Four bosons in a tilted box, in one dimension

Four bosons (ħ = m = 1) move in the continuum between hard walls at x = ±2, in the potential v(x) = 0.2x. They have the softened dipolar repulsion w(r) = 0.5/(r² + 0.5625)^(3/2). E is the lowest level, and E′ the second level.

Bounds, including those on w, one-particle levels and Onsager's cost, are rounded outwards (lower ones down, upper ones up). Tabulated gaps and the percentage recovered come from the printed numbers.

The lowest one-particle levels are:
orbital | free wavenumber | energy to first order in v | certified at least
1 | (1/4)π | 0.308 + 0 | 0.286
2 | (1/2)π | 1.234 + 0 | 1.240
3 | (3/4)π | 2.776 + 0 | 2.779
Dropping w gives E ≥ 4 × 0.286 = 1.144, and w ≥ w(4) ≥ 0.007 for each of six pairs raises that to 1.186.

Onsager: w is positive definite, so the four particles with countercharges 0.8, 1.2, 1 and 0.8 at −1.25, −0.5, 0.25 and 1 have energy ≥ 0, self-terms included. In place of their repulsion, v gains 0.8w(|x + 1.25|) + 1.2w(|x + 0.5|) + w(|x − 0.25|) + 0.8w(|x − 1|), at a cost of ½(4 + 0.8² + 1.2² + 1² + 0.8²)w(0) + 2.96w(0.75) + 1.76w(1.5) + 0.64w(2.25) ≤ 6.026. The new levels give E ≥ 4 × 2.184 − 6.026 = 2.710, recovering 55% of w's effect (about 2.85).

A preliminary trial state gives E ≤ 4. Bazley's inequality w ≥ P[P(w + c)⁻¹P]⁻¹P − c holds for any projection P and shift c > 0. If P keeps the orbital products with energy under the cutoff 4 + 6c, all others stay at or above 4, and a finite matrix gives the bound. Projected singly, the pairs in the orbitals (1,1,1,1), even or odd under exchange, would trade means for harmonic means:
pair | number | ⟨w⟩ | 1/⟨1/(w + 0.15)⟩ − 0.15
(1,1) even | 6 | 0.546 | 0.326
First order is about 1.144 + 6 × 0.546 ≈ 4.420. The cutoff 4.9 keeps six states and gives 3.575. The best trial state's main configurations in the first eight orbitals have these uncertified weights.
orbitals | energy | in that matrix's lowest state | in the best trial state
(1,1,1,1) | 4 × 0.286 = 1.144 | 0.8654 | 0.8372
(1,1,1,3) | 3 × 0.286 + 2.779 = 3.637 | 0.0573 | 0.0715
(1,1,2,2) | 2 × 0.286 + 2 × 1.240 = 3.052 | 0.0450 | 0.0550
(1,1,1,2) | 3 × 0.286 + 1.240 = 2.098 | 0.0298 | 0.0298
(1,2,2,2) | 0.286 + 3 × 1.240 = 4.006 | 0.0016 | 0.0015
(2,2,2,2) | 4 × 1.240 = 4.960 | left out | 0.0014
(1,1,2,3) | 2 × 0.286 + 1.240 + 2.779 = 4.591 | 0.0009 | 0.0009
all others | – | under 0.0005 | 0.0027

Rayleigh–Ritz gives upper bounds, and gaps are relative to w's effect, 2.85.
c | cutoff | states | lower | upper | gap | time
0.15 | 4.9 | 6 | 3.57 | 4.02 | 16% | 30 ms
0.7 | 8.2 | 15 | 3.919 | 4.009 | 3.2% | 30 ms
1.5 | 13 | 37 | 3.979 | 3.996 | 0.60% | 30 ms
3 | 22 | 96 | 3.9914 | 3.9942 | 0.098% | 30 ms
7 | 46 | 376 | 3.993701 | 3.993757 | 0.0020% | 90 ms
15 | 94 | 1451 | 3.9937475 | 3.9937488 | 4.6×10⁻⁵% | 1.1 s
So 3.9937475 ≤ E ≤ 3.9937488. Even without w, the enclosures of the orbital energies would leave a gap of 4.3×10⁻⁷. The trial state has ⟨Σw⟩ ≈ 2.50 and largest natural occupations 3.851, 0.134, 0.014, 0.001.

The same method encloses the other states.
state | bound without w | main orbitals and weight | lower | upper | minus E
second level | 2.098 | (1,1,1,2), 79% | 5.2433969 | 5.2433986 | [1.2496481, 1.2496511]
third level | 3.052 | (1,1,2,2), 61% | 6.2174171 | 6.2174189 | [2.2236683, 2.2236714]

Other repulsions give:
w | E | E′ − E
0.05/(r² + 0.5625)^(3/2) | [1.46748, 1.46749] | [0.98119, 0.98121]
0.125/(r² + 0.5625)^(3/2) | [1.93339, 1.93340] | [1.02464, 1.02466]
0.25/(r² + 0.5625)^(3/2) | [2.66584, 2.66585] | [1.10064, 1.10067]
0.75/(r² + 0.5625)^(3/2) | [5.18678, 5.18688] | [1.38166, 1.38186]